Stretching zero-point energy of SiO₂

Consider the 2 bonds of SiO₂, leaving out all other motion: 1 and 2 are O–Si (1.510 Å, a = 1.96 Å⁻¹). With Δrᵢ a bond's extension and aᵢ its Morse parameter, let xᵢ = aᵢΔrᵢ ∈ ℝ, pᵢ = −i∂/∂xᵢ and yᵢ = 1 − exp(−xᵢ). Wilson's kinetic matrix and B3LYP/def2-TZVPP force constants, rounded and without couplings under 0.4%, give symmetric matrices g and f. In cm⁻¹, H = p·gp + y·fy, with

p·gp = 6.36(p₁² + p₂²) − 4.6p₁p₂,
y·fy = 61100(y₁² + y₂²) + 1300y₁y₂.

Bound its lowest eigenvalue E. All claims are about this model, not about experiment.

Bounds, including any figure marked "at least" or "at most", are rounded outwards (lower ones down, upper ones up); within lower bounds, ε and d·η/2 are rounded up, and the bonds' energies down, while the full N is shrunk slightly. The percentages below come from the printed numbers.

Uncoupled, each bond would be a Morse oscillator with energy √(gᵢᵢfᵢᵢ) − gᵢᵢ/4, in all 2·621.785 = 1243.570. Since |2gᵢⱼpᵢpⱼ| ≤ ε(gᵢᵢpᵢ² + gⱼⱼpⱼ²) for ε = |gᵢⱼ|/√(gᵢᵢgⱼⱼ), and likewise for f, paying for the cross terms leaves the shares (0.638, 0.638) of the gᵢᵢ and (0.989, 0.989) of the fᵢᵢ. So E ≥ 2·494.15 = 988.3, and with one quantum in bond 1 the next level is at least 1970.54.

Completing a square with any vector field F(x) gives p·gp ≥ div F − F·g⁻¹F. Take F = N(y − η) for a matrix N with diagonal d, so that div F = Σdᵢ(1 − yᵢ), and put η = f⁻¹d/2. What remains is a quadratic form, and

E ≥ tr N − d·η/2 whenever f − Nᵀg⁻¹N ⪰ 0.

For N = diag(500.7, 500.7) that matrix has the pivots 15800, 2.22, and E ≥ 1001.4 − 2.03. The choice N = √(gf) makes the matrix vanish. Its trace is half the sum of the harmonic frequencies 1001.4, 1447.1, which before their rounding is at least 1224.235. It has d = (612.12, 612.12) and η = (0.00496, 0.00496), whose unrounded values give d·η/2 ≤ 3.034. A rounded version that passes the test exactly is N = [612.11, −111.41; −111.41, 612.11], which gives 1221.186.

From above, take the product of exp(−bᵢ(1 − mᵢ)xᵢ + bᵢyᵢ), with b = (98.01, 98.01) and means ⟨y⟩ = m = (0.00505, 0.00505). Its energy is 620.20 (kinetic) + 620.26 (variances) + 3.15 (m·fm). Ritz's method multiplies it by polynomials in y. Each distance below is to the best opposite bound, 1221.24403 or 1221.24418, relative to the anharmonic correction 3.034.

method | bound | distance | time
N diagonal | ≥ 999.37 | 7310% | 20 ms
N full (4 entries) | ≥ 1221.201 | 1.4% | 1 ms
degree 0 (1 function) | ≤ 1243.7 | 740% | 10 ms
degree 2 (6 functions) | ≤ 1221.76 | 17% | 10 ms
degree 4 (15 functions) | ≤ 1221.260 | 0.53% | 10 ms
degree 6 (28 functions) | ≤ 1221.24464 | 0.020% | 20 ms
degree 8 (45 functions) | ≤ 1221.24418 | 0.0049% | 20 ms

Temple's inequality, with the variance 0.1075 at degree 8 and the next level's bound 1970.54, gives E ≥ 1221.24403. That beats the full N. So 1221.24403 ≤ E ≤ 1221.24418 for SiO₂, and the uncoupled value is too high by at least 22.

Relative to the diagonal, bonds 1 and 2 are coupled by −0.362 in g and 0.011 in f, and their y's have correlation −0.192 in the Ritz state. Ignoring it costs at most 230 from below (N diagonal) and at most 23 from above (a product).

Gaps and ratios use the printed bounds unless stated. Intermediate decimals and uncertified values are each rounded from full precision. The final lower bound is from Temple's inequality. The rounded N that is printed proves less.